Stacking of close-packed layers, with J₁, J₂, J₃, J₄, J₅ and K

An infinite stack of close-packed layers has each layer in position A, B or C, unlike the one below. Let σᵢ = +1 if the step to layer i is A→B, B→C or C→A, and −1 otherwise. The energy is the sum over i of w = −J₁σᵢ₋₁σᵢ − J₂σᵢ₋₂σᵢ − J₃σᵢ₋₃σᵢ − J₄σᵢ₋₄σᵢ − J₅σᵢ₋₅σᵢ − Kσᵢ₋₃σᵢ₋₂σᵢ₋₁σᵢ. Bound the least energy per layer, E₀, over all sequences, for (J₁, J₂, J₃, J₄, J₅, K) = (−3, −1, −2, −2, 2, −1), (4, −4, 1, −1, −2, −2) and (−2, −1, 1, −2, −1, 2).

Call a layer h if its two neighbours have the same position, and c otherwise. Then σ changes sign exactly at the h layers, so the letters fix every term. A sequence is a walk v → v′ on 16 states, the last four symbols, and w(x) is the cost of appending x. For any function u, u(v′) − u(v) telescopes, so E₀ ≥ min [w + u(v′) − u(v)] over all steps. Any cycle's mean cost is an upper bound, and the best u reaches the minimum mean cycle.

For (−3, −1, −2, −2, 2, −1), no step is cheaper than appending h to hccc, so E₀ ≥ −3 − 1 − 2 − 2 − 2 − 1 = −11.

v | w(c) | w(h)
cccc | 7 | −7
ccch | 1 | −1
cchc | 1 | −1
cchh | 3 | −3
chcc | 7 | −7
chch | 1 | −1
chhc | 1 | −1
chhh | 3 | −3
hccc | 11 | −11
hcch | −3 | 3
hchc | −3 | 3
hchh | 7 | −7
hhcc | 3 | −3
hhch | 5 | −5
hhhc | 5 | −5
hhhh | −1 | 1

Write the state as abde, with c = +1 and h = −1. A linear program finds the best polynomial u of each degree.
Karp's algorithm finds the cycle (chhhh) = 15R, which gives E₀ ≤ −21/5. Gaps are relative to the full range of the energy per layer, from the minimum to the maximum mean cycle, 56/5.
Degree 1, 4 coefficients: u = a − 2e gives E₀ ≥ −5, a gap of 7.1%.
Degree 2, 10 coefficients: u = (6a + 2b − 3d − 8e + 3ab + 3bd)/5 gives E₀ ≥ −21/5. Then no excess Δ = w + u(v′) − u(v) + 21/5 is negative:

v | u | Δ(c) | Δ(h)
cccc | 3/5 | 56/5 | 2/5
ccch | 19/5 | 2 | 16/5
cchc | 3/5 | 2 | 16/5
cchh | 19/5 | 16/5 | 2/5
chcc | −13/5 | 54/5 | 0
chch | 3/5 | 8/5 | 14/5
chhc | −1/5 | 8/5 | 14/5
chhh | 3 | 14/5 | 0
hccc | −3 | 94/5 | 0
hcch | 1/5 | 8/5 | 54/5
hchc | −3 | 8/5 | 54/5
hchh | 1/5 | 54/5 | 0
hhcc | −19/5 | 8 | 26/5
hhch | −3/5 | 34/5 | 0
hhhc | −7/5 | 34/5 | 0
hhhh | 9/5 | 0 | 26/5

Δ vanishes along hhhh → hhhc → hhch → hchh → chhh → hhhh, which repeats (chhhh), the polytype 15R with layers ABCBCBCACACABAB, so E₀ = (3J₁ − J₂ − J₃ + 3J₄ − 5J₅ − K)/5 = −21/5. No other cycle ties. A cheapest fault, …(chhhh) chhhchhhh (chhhh)…, pays 14/5 on chhh → hhhc. Now vary J₃ alone. As E₀ is concave, certificates at the crossings and limits (not shown) prove the whole table.

a ground state | E₀ | range
(cch) = 6H | J₃ − 1 | J₃ ≤ −3
(chhhh) = 15R | (−23 − J₃)/5 | −3 ≤ J₃ ≤ 1/3
(chhh) = 8H | (−9 − J₃)/2 | 1/3 ≤ J₃ ≤ 17/3
(chh) = 9R | (−5 − 3J₃)/3 | J₃ ≥ 17/3

For (4, −4, 1, −1, −2, −2), no step is cheaper than appending c to chhh, so E₀ ≥ −4 − 4 − 1 − 1 − 2 − 2 = −14.

v | w(c) | w(h)
cccc | 4 | −4
ccch | −8 | 8
cchc | −4 | 4
cchh | −8 | 8
chcc | −2 | 2
chch | −2 | 2
chhc | 2 | −2
chhh | −14 | 14
hccc | 0 | 0
hcch | −4 | 4
hchc | 0 | 0
hchh | −12 | 12
hhcc | 2 | −2
hhch | −6 | 6
hhhc | −2 | 2
hhhh | −10 | 10

Karp's algorithm finds the cycle (cccch) = 10H, which gives E₀ ≤ −18/5. Gaps are relative to the full range, 68/5.
Degree 1, 4 coefficients: u = 2e − a − b gives E₀ ≥ −8, a gap of 32%.
Degree 2, 10 coefficients: u = (18d + 30e − 5a − 7ab − 7ad − 13bd − 9be − 26de)/11 gives E₀ ≥ −42/11, a gap of 1.6%.
Degree 3, 14 coefficients: u = (15d + 30e + 2ae − 8a − ad − 7bd − 8be − 23de − 8abd − 3abe)/10 gives E₀ ≥ −18/5. Then no excess Δ = w + u(v′) − u(v) + 18/5 is negative:

v | u | Δ(c) | Δ(h)
cccc | −11/10 | 38/5 | 0
ccch | −7/10 | 0 | 36/5
cchc | 37/10 | 0 | 4
cchh | −51/10 | 18/5 | 32/5
chcc | 41/10 | 0 | 4
chch | 1/10 | 26/5 | 0
chhc | 29/10 | 6 | 0
chhh | −103/10 | 24/5 | 108/5
hccc | 5/2 | 0 | 2/5
hcch | 5/2 | 4/5 | 0
hchc | 37/10 | 4 | 0
hchh | −11/2 | 0 | 54/5
hhcc | 33/10 | 24/5 | 4/5
hhch | 13/10 | 0 | 14/5
hhhc | 49/10 | 0 | 2
hhhh | −63/10 | 24/5 | 68/5

Δ vanishes along ccch → cchc → chcc → hccc → cccc → ccch, which repeats (cccch), the polytype 10H with layers ABCABCBACB, so E₀ = (J₃ + 3J₄ + 5J₅ − 3J₁ − J₂ − K)/5 = −18/5. The only other such cycle, (chchh) = 10H, shares no state with it, so there is no residual entropy. Now vary J₃ alone.

a ground state | E₀ | range
(cch) = 6H | J₃ − 3 | J₃ ≤ −2
(ccch) = 8H | (J₃ − 8)/2 | −2 ≤ J₃ ≤ 2/3
(cccch) = 10H | (J₃ − 19)/5 | 2/3 ≤ J₃ ≤ 1
(chchh) = 10H | (−15 − 3J₃)/5 | 1 ≤ J₃ ≤ 10/3
(chh) = 9R | (−5 − 3J₃)/3 | J₃ ≥ 10/3

For (−2, −1, 1, −2, −1, 2), no step is cheaper than appending h to chhc, so E₀ ≥ −2 − 1 − 1 − 2 − 1 − 2 = −9.

v | w(c) | w(h)
cccc | 3 | −3
ccch | −3 | 3
cchc | 3 | −3
cchh | 5 | −5
chcc | −3 | 3
chch | 3 | −3
chhc | 9 | −9
chhh | −1 | 1
hccc | 1 | −1
hcch | −1 | 1
hchc | 5 | −5
hchh | 3 | −3
hhcc | −1 | 1
hhch | 1 | −1
hhhc | 7 | −7
hhhh | 1 | −1

Karp's algorithm finds the cycle (chhh) = 8H, which gives E₀ ≤ −3. Gaps are relative to the full range, 7.
Degree 1, 4 coefficients: u = d − a gives E₀ ≥ −5, a gap of 29%.
Degree 2, 10 coefficients: u = (be − 2a − 2b − d − 3e − bd)/2 gives E₀ ≥ −3. Then no excess Δ = w + u(v′) − u(v) + 3 is negative:

v | u | Δ(c) | Δ(h)
cccc | −4 | 6 | 2
ccch | −2 | 0 | 8
cchc | −2 | 6 | 4
cchh | 0 | 6 | 0
chcc | −2 | 0 | 8
chch | 2 | 4 | 0
chhc | −2 | 14 | 0
chhh | 2 | 0 | 6
hccc | −2 | 2 | 2
hcch | 0 | 0 | 4
hchc | 0 | 6 | 0
hchh | 2 | 2 | 0
hhcc | 0 | 0 | 4
hhch | 4 | 0 | 0
hhhc | 0 | 10 | 0
hhhh | 4 | 0 | 2

Δ vanishes along chhh → hhhc → hhch → hchh → chhh, which repeats (chhh), the polytype 8H with layers ABCBCBAB, so E₀ = (J₁ − J₃ + 2J₄ − J₅)/2 = −3. Other cycles, such as (chchhh) = 6H, have no excess either. In all, 7 steps on 6 states lie on such cycles. The largest eigenvalue of their adjacency matrix is the root 1.1510 of x⁶ − x² − 1, whose logarithm, 0.141, is the residual entropy per layer. Now vary J₂ alone.

a ground state | E₀ | range
(ch) = 4H | J₂ | J₂ ≤ −5
(chchh) = 10H | (3J₂ − 10)/5 | −5 ≤ J₂ ≤ −5/2
(chchhh) = 6H | (J₂ − 8)/3 | −5/2 ≤ J₂ ≤ −1
(chhh) = 8H | −3 | −1 ≤ J₂ ≤ 1
(h) = 2H | −2 − J₂ | J₂ ≥ 1